The lowest δ level of BBe⁸⁺ at R = 1.6, by local energies

In atomic units and in the 3D continuum, one electron has h = −∇²/2 − 5/r₁ − 4/r₂, with the two centres fixed 1.6 apart. Bound its lowest energy E with angular momentum 2 about the axis.

Final and intermediate bounds are rounded outwards (lower ones down, upper ones up), with their coefficients and those of P rounded in the safe direction. Gaps come from the printed bounds.

1. The united atom. Giving the centres 5/9 and 4/9 of the kinetic energy makes h an average of two atoms of charge 9, whose lowest level here has n = 3: E ≥ −9²/18 = −4.5.

2. Separation. Put ξ = (r₁ + r₂)/1.6, η = (r₂ − r₁)/1.6, x = (1 − η)/2 and ψ = ρ²e^(2iφ)·(ξ + c)^σ·e^(βη − pξ)P(x), with σ = 14.4/(2p) − 3. Then hψ/ψ + 2p²/1.6² = (GP/P − f)/(2r₁r₂), where y = 1/(ξ + c),
f = σ[2pc + σ + 5 − 2(p(c² − 1) + c(σ + 2))y + (σ − 1)(c² − 1)y²] and GP = x(1 − x)(4(p² − β²)P + 4βP′ − P″) + (1 − 2x)((6β − 1.6)P − 3P′).
By Barta's inequality, P > 0 and GP ≥ P·max f prove that h, at angular momentum 2, is at least −2p²/R², with R the distance between the centres. P comes from the power series, and a polynomial is nonnegative on [0, 1] if its coefficients' running sums are. Here ρ and φ are cylindrical coordinates.
At p = 2.2, σ = 14.4/4.4 − 3 ≈ 0.27273, and c = 0.64 gives f ≤ 2.207 − 0.084y + 0.118y² ≤ 2.207 for 0 < y ≤ 1/1.64.
With β = 0.5, P = 1 − 0.3x + 1.6x² has GP − 2.207P = 0.093 + 0.6021x + 5.0808x² + 24.004x³ − 29.376x⁴, with running sums 0.093, 0.6951, 5.7759, 29.7799, 0.4039.
So E ≥ −2·2.2²/1.6² = −3.78125.
At p = 2.096, σ = 14.4/4.192 − 3 ≈ 0.43511, and c = 0.599 gives f ≤ 3.4575 − 0.0997y + 0.1577y² ≤ 3.4575 for 0 < y ≤ 1/1.599.
With β = 0.5, P = 1 − 0.686x + 1.212x² − 0.356x³ + 0.553x⁴ has GP − 3.4575P = 0.0005 + 0.000309x + 0.013261296x² − 0.005834128x³ + 0.340751748x⁴ + 9.092333376x⁵ − 9.164793792x⁶, with running sums 0.0005, 0.000809, 0.014070296, 0.008236168, 0.348987916, 9.441321292, 0.2765275.
So E ≥ −2·2.096²/1.6² = −3.4322.
At p = 2.087, σ = 14.4/4.174 − 3 ≈ 0.44993, and c = 0.595 gives f ≤ 3.5695 − 0.0985y + 0.1599y² ≤ 3.5706 for 0 < y ≤ 1/1.595.
With β = 0.5, P = 1 − 0.724x + 1.175x² − 0.416x³ + 0.484x⁴ − 0.064x⁵ + 0.122x⁶ has GP − 3.5706P = 0.0014 + 0.0017904x + 0.002741176x² + 0.002871724x³ + 0.018388484x⁴ − 0.0042332x⁵ + 1.070979552x⁶ + 1.248943336x⁷ − 2.003517672x⁸, with running sums 0.0014, 0.0031904, 0.005931576, 0.0088033, 0.027191784, 0.022958584, 1.093938136, 2.342881472, 0.3393638.
So E ≥ −2·2.087²/1.6² ≥ −3.40279.

3. A trial state. Take ρ²e^(2iφ)·e^(−1.92ξ)Y with Y = 1 + 0.3η + 0.4η² + 0.1η³. The volume element is (ξ² − η²)dξ dη. So for charges Z₁ and Z₂ and a decay rate w in ξ, ⟨h⟩ = 2⟨w²(ξ² − 1) + (1 − η²)Y′²/Y² − R(Z₁ + Z₂)ξ − R(Z₁ − Z₂)η⟩/(R²⟨ξ² − η²⟩), with separate averages over ξ and η. The prefactor is harmonic, so it only changes the weights. The weight (ξ² − 1)²e^(−3.84ξ) on ξ > 1 gives ⟨ξ⟩ ≈ 1.9371498 and ⟨ξ²⟩ ≈ 4.0267965. Also
Y² = 1 + 0.6η + 0.89η² + 0.44η³ + 0.22η⁴ + 0.08η⁵ + 0.01η⁶ and (1 − η²)Y′² = 0.09 + 0.48η + 0.73η² − 0.73η⁴ − 0.48η⁵ − 0.09η⁶.
The weight (1 − η²)²Y² has mean 52568/86625 on |η| < 1, and gives ⟨η⟩ = 626/6571, ⟨η²⟩ = 14273/85423 and ⟨(1 − η²)Y′²/Y²⟩ = 910/6571. So
⟨h⟩ ≈ 2(1.92²·3.0267965 + 0.13848729 − 14.4·1.9371498 − 1.6·0.095267083)/(1.6²(4.0267965 − 0.16708615)), and ⟨h⟩ ≤ −3.39057.

Result: −3.40279 ≤ E ≤ −3.39057. Relative to the trial state's total binding, 3.39057, the gaps are 32.7% (united atom), 11.5% (P of degree 2), 1.2% (P of degree 4) and 0.36% (P of degree 6). Numerical separation gives −3.39128 (uncertified), 0.01151 above the lower bound and 0.00071 below the upper. At p = 2.087, the best functions of ξ and η would have max f ≈ 3.55686 and min GP/P ≈ 3.61364 (uncertified), where the proof has 3.5706 for both.
With the centres' own energy 20/1.6, the total lies between 9.09721 and 9.10943, at least 10.48609 above the separated limit −25/18.